16 quantum particles joined as a ring of 16: bounds from springs

16 distinguishable particles of mass 1, except that number 16 has mass 4, move in the three-dimensional continuum at zero total momentum. They are bonded along 1–2, 1–16, 2–3, 3–4, 4–5, 5–6, 6–7, 7–8, 8–9, 9–10, 10–11, 11–12, 12–13, 13–14, 14–15, 15–16, and H = Σpᵢ²/2mᵢ + Σ_bonds v(r), with ħ = 1. Bound the ground-state energy E for v = √r and v = r^(3/2).

Bounds are rounded outwards (lower ones down, upper ones up), and the constants in their formulas in the safe direction. Percentages come from the printed numbers.

If the kinetic energy is at least Σap², with each p conjugate to its bond, then E is at least the sum of the lowest levels e(a) of ap² + v. The naive split divides each particle's 1/2m equally among its bonds. Any springs kr²/2 on the bonds give a split that wastes nothing: if their ground state has ⟨r²⟩ = (3/2)D on a bond, then a = kD²/2 and p = Σₗ⟨rₗ·r⟩pₗ/⟨r²⟩ (optimized Hall–Post). In the tables D, a and e are rounded down in turn, and sums count each bond of a row. For k = 1 the normal modes' z = ω² are 0.111, 0.152, 0.449, 0.586, 1, 1.23, 1.70, 2, 2.45, 2.77, 3.15, 3.41, 3.68, 3.85, 3.96, so Σω = ΣD ≈ 19.71.
bonds | naive a | D | a
1–2, 14–15 | 1/4 + 1/4 = 1/2 | 1.253381 | 0.785481
1–16, 15–16 | 1/4 + 1/16 = 5/16 | 0.992444 | 0.492472
2–3, 13–14 | 1/4 + 1/4 = 1/2 | 1.265080 | 0.800213
3–4, 12–13 | 1/4 + 1/4 = 1/2 | 1.267634 | 0.803447
4–5, 11–12 | 1/4 + 1/4 = 1/2 | 1.268515 | 0.804565
5–6, 10–11 | 1/4 + 1/4 = 1/2 | 1.268892 | 0.805043
6–7, 9–10 | 1/4 + 1/4 = 1/2 | 1.269066 | 0.805264
7–8, 8–9 | 1/4 + 1/4 = 1/2 | 1.269138 | 0.805355

For v = √r, scaling gives e(a) ≥ 1.83339 a^(1/5). The best springs obey k ∝ 1/D^(3/4), solved by iteration (0.3 s) and rounded.
bond | naive e | e at k = 1 | tuned k | D | a | e
1–2 (×2) | 1.596 | 1.74695 | 0.78 | 1.40557 | 0.77049 | 1.74023
1–16 (×2) | 1.452 | 1.59122 | 1 | 1.00929 | 0.50933 | 1.60197
2–3 (×2) | 1.596 | 1.75346 | 0.76 | 1.44725 | 0.79592 | 1.75157
3–4 (×2) | 1.596 | 1.75487 | 0.76 | 1.45290 | 0.80214 | 1.75430
4–5 (×2) | 1.596 | 1.75536 | 0.76 | 1.45446 | 0.80387 | 1.75506
5–6 (×2) | 1.596 | 1.75557 | 0.76 | 1.45508 | 0.80455 | 1.75535
6–7 (×2) | 1.596 | 1.75566 | 0.76 | 1.45535 | 0.80485 | 1.75548
7–8 (×2) | 1.596 | 1.75570 | 0.76 | 1.45546 | 0.80497 | 1.75554
Summing over bonds gives E ≥ 25.248 (naive), 27.73758 (k = 1) and 27.73900 (tuned k). Parabolas α + 0.201 kr²/2 that touch v lie above it, so envelope theory gives Σα + (3/2)Σω ≤ 17.604 + 26.200 × √0.201, and E ≤ 29.351. A Gaussian with variances sD has ⟨H⟩ ≤ 6.5500/s + 21.408 s^(1/4), so E ≤ 27.864 at s = 1.18. Write it as exp(−ρ²/4s). Any function of this hyperradius ρ sees at most −0.58223∇² + 8.3003 √ρ in 45 dimensions, the operator that reproduces those terms, so E ≤ 27.853.
Thus 27.73900 ≤ E ≤ 27.853. Relative to the best upper bound, the three splits fall short by 9.4%, 0.41% and 0.41%, and the envelope misses by 5.4%. Tuning the springs closes 1% of the gap left at k = 1.

For v = r^(3/2), scaling gives e(a) ≥ 2.70809 a^(3/7). The best springs obey k ∝ 1/D^(1/4), solved by iteration (0.2 s) and rounded.
bond | naive e | e at k = 1 | tuned k | D | a | e
1–2 (×2) | 2.012 | 2.441862 | 0.94 | 1.289975 | 0.782096 | 2.437347
1–16 (×2) | 1.645 | 1.999063 | 1 | 0.996889 | 0.496893 | 2.006735
2–3 (×2) | 2.012 | 2.461386 | 0.93 | 1.310729 | 0.798874 | 2.459620
3–4 (×2) | 2.012 | 2.465644 | 0.93 | 1.314160 | 0.803062 | 2.465138
4–5 (×2) | 2.012 | 2.467114 | 0.93 | 1.315222 | 0.804361 | 2.466846
5–6 (×2) | 2.012 | 2.467742 | 0.93 | 1.315663 | 0.804900 | 2.467554
6–7 (×2) | 2.012 | 2.468032 | 0.93 | 1.315864 | 0.805146 | 2.467877
7–8 (×2) | 2.012 | 2.468152 | 0.93 | 1.315945 | 0.805245 | 2.468007
Summing over bonds gives E ≥ 31.458 (naive), 38.477990 (k = 1) and 38.478248 (tuned k). Parabolas α + 1.42 kr²/2 that touch v lie above it, so envelope theory gives Σα + (3/2)Σω ≤ 5.696 + 28.635 × √1.42, and E ≤ 39.819. A Gaussian with variances sD has ⟨H⟩ ≤ 7.15870/s + 41.1716 s^(3/4), so E ≤ 38.510 at s = 0.434. Functions of its hyperradius see at most −0.636329∇² + 2.37953 ρ^(3/2) in 45 dimensions, so E ≤ 38.507.
Thus 38.478248 ≤ E ≤ 38.507. Relative to the best upper bound, the three splits fall short by 18%, 0.075% and 0.075%, and the envelope misses by 3.4%. Tuning the springs closes under 1% of the gap left at k = 1.